The vorticity at which a superconducting ring nucleates in a non-uniform field

The linearized Ginzburg–Landau operator H = (−i∇ − A)² acts on the continuum ring 1/3 < r < 1, with ψ = 0 at r = 1/3 and ∂ψ/∂r = −½ψ at r = 1. The field is B = 2 − 8r², in the hole too, so A_φ = r − 2r³. Which angular factor e^(imφ) has the lowest level E, and what is E?

Bounds are rounded outwards (lower ones down, upper ones up). Gaps come from the printed numbers.

The enclosed flux is Φ = r² − 2r⁴ quanta, and sector m has the potential (m − Φ)²/r². Since −1 ≤ Φ ≤ 0.125, any m < −1 or m > 1 has a higher potential everywhere than the nearer of those two, and can't be lowest. Put r = 1/3 + (2/3)x and call the radial function f(x). For f > 0 obeying the boundary conditions, a sector's lowest level lies within the range of Hf/f (Barta). When its numerator and denominator are expanded in x^j(1 − x)^(n − j), with n the larger degree, Hf/f is a weighted mean of the ratios of their coefficients. Numerical solutions suggest separating the sectors at 6.

m = 0: Hf = [−(6561 + 13122x)f″ − 13122f′ + (196 + 728x − 528x² − 4448x³ − 2560x⁴ + 6144x⁵ + 7168x⁶ + 2048x⁷)f]/(2916 + 5832x), with f′(1) = −(1/3)f(1).
  f = x(17 − 17x + 16x² − 23x³ + 21x⁴ − 10x⁵ + 2x⁶), f′ = 17 − 34x + 48x² − 92x³ + 105x⁴ − 60x⁵ + 14x⁶,
  Hf/f = (132886 − 34844x + 1027530x² − 2490125x³ + 2091908x⁴ − 591842x⁵ + 30388x⁶ − 8264x⁷ − 35888x⁸ + 6816x⁹ + 18432x¹⁰ − 8192x¹¹ − 3072x¹² + 2048x¹³)/(24786 + 24786x − 26244x² + 13122x³ − 36450x⁴ + 46656x⁵ − 26244x⁶ + 5832x⁷).
The ratios are 132886/24786 ≈ 5.36, 1692674/347004 ≈ 4.88, 10974510/2204496 ≈ 4.98, 44518397/8449110 ≈ 5.27, 121052618/21826260 ≈ 5.55, 229498657/40147488 ≈ 5.72, 311310168/54112212 ≈ 5.75, 306982278/54132624 ≈ 5.67, 221625126/40216014 ≈ 5.51, 116842824/21928320 ≈ 5.33, 44229402/8535132 ≈ 5.18, 11504349/2246778 ≈ 5.12, 1850202/358668 ≈ 5.16, 137781/26244 ≈ 5.25, all below 6.

m = −1: Hf = [−(6561 + 26244x + 26244x²)f″ − (13122 + 26244x)f′ + (30976 + 14080x − 6848x² − 46976x³ − 32192x⁴ + 1024x⁵ + 19456x⁶ + 16384x⁷ + 4096x⁸)f]/(2916 + 11664x + 11664x²).
  f = x(29 − 29x + 47x² − 94x³ + 128x⁴ − 116x⁵ + 60x⁶ − 13x⁷), f′ = 29 − 58x + 141x² − 376x³ + 640x⁴ − 696x⁵ + 420x⁶ − 104x⁷,
  Hf/f = (285127 + 352059x + 3744346x² − 8346580x³ + 1347900x⁴ + 20166680x⁵ − 26950528x⁶ + 10021824x⁷ + 598272x⁸ − 20896x⁹ − 148416x¹⁰ − 32416x¹¹ − 111104x¹² + 127488x¹³ + 16384x¹⁴ − 26624x¹⁵)/(42282 + 126846x + 68526x² − 32076x³ − 87480x⁴ + 29160x⁵ + 157464x⁶ − 345546x⁷ + 274104x⁸ − 75816x⁹).
The ratios are 285127/42282 ≈ 6.74, 4628964/761076 ≈ 6.08, 38611507/6283980 ≈ 6.14, 202100072/31640058 ≈ 6.39, 710595759/108759510 ≈ 6.53, 1763649696/270493992 ≈ 6.52, 3221693315/503144136 ≈ 6.40, 4476812796/713268180 ≈ 6.28, 4833227565/777415806 ≈ 6.22, 4076017956/651594780 ≈ 6.26, 2652019137/416431044 ≈ 6.37, 1292682240/199170090 ≈ 6.49, 451097181/68970690 ≈ 6.54, 105553368/16323768 ≈ 6.47, 14965641/2361960 ≈ 6.34, 1023516/157464 ≈ 6.50, all above 6.

m = 1: Hf = [−(6561 + 26244x + 26244x²)f″ − (13122 + 26244x)f′ + (21904 − 11840x + 8704x² + 35968x³ + 9280x⁴ + 1024x⁵ + 19456x⁶ + 16384x⁷ + 4096x⁸)f]/(2916 + 11664x + 11664x²).
  f = x(9 − 9x + 4x² − x³), f′ = 9 − 18x + 12x² − 4x³,
  Hf/f = (128016 − 16875x − 76214x² + 149004x³ − 48384x⁴ + 15216x⁵ + 41760x⁶ − 8208x⁷ − 8448x⁸ + 2304x⁹ − 1024x¹¹)/(6561 + 19683x + 2916x² − 15309x³ + 8748x⁴ − 2916x⁵).
The ratios are 128016/6561 ≈ 19.51, 1391301/91854 ≈ 15.15, 6795916/560601 ≈ 12.12, 19826343/1979235 ≈ 10.02, 38620224/4518342 ≈ 8.55, 53046306/7039224 ≈ 7.54, 52749144/7667622 ≈ 6.88, 38264238/5856786 ≈ 6.53, 20027088/3080025 ≈ 6.50, 7267401/1062882 ≈ 6.84, 1653372/216513 ≈ 7.64, 177147/19683 ≈ 9.00, all above 6.

So the ground state has m = 0. Polynomials fitted to flatten Hf/f about the numerical energies, checked exactly, for it and for m = −1, which lies about 1.06 higher:
degree | E ≥ | E ≤ | m = −1 level ≥ | ≤ | E's gap/splitting | seconds
3 | 3 | 15 | 2 | 25 | 11 | 0.008
4 | 3.8 | 9.7 | 2 | 15 | 5.6 | 0.01
6 | 5.02 | 5.73 | 5.6 | 7.4 | 0.67 | 0.02
8 | 5.313 | 5.379 | 6.31 | 6.52 | 0.062 | 0.03
11 | 5.3442 | 5.3461 | 6.4058 | 6.4128 | 0.0018 | 0.04
15 | 5.345130 | 5.345143 | 6.409168 | 6.409231 | 1.2e-5 | 0.04
20 | 5.345136416 | 5.345136438 | 6.40919883 | 6.40919898 | 2.1e-8 | 0.07

The candidate sectors' lowest levels are about 6.409 (m = −1), 5.345 (m = 0) and 7.728 (m = 1).

The lowest sector as B is scaled:
factor | m | lower | upper
0.3 | 0 | 5.1367 | 5.1369
0.55 | 0 | 5.1855 | 5.1857
0.85 | 0 | 5.2817 | 5.2818
1 | 0 | 5.3451 | 5.3452
1.1 | 0 | 5.3929 | 5.3931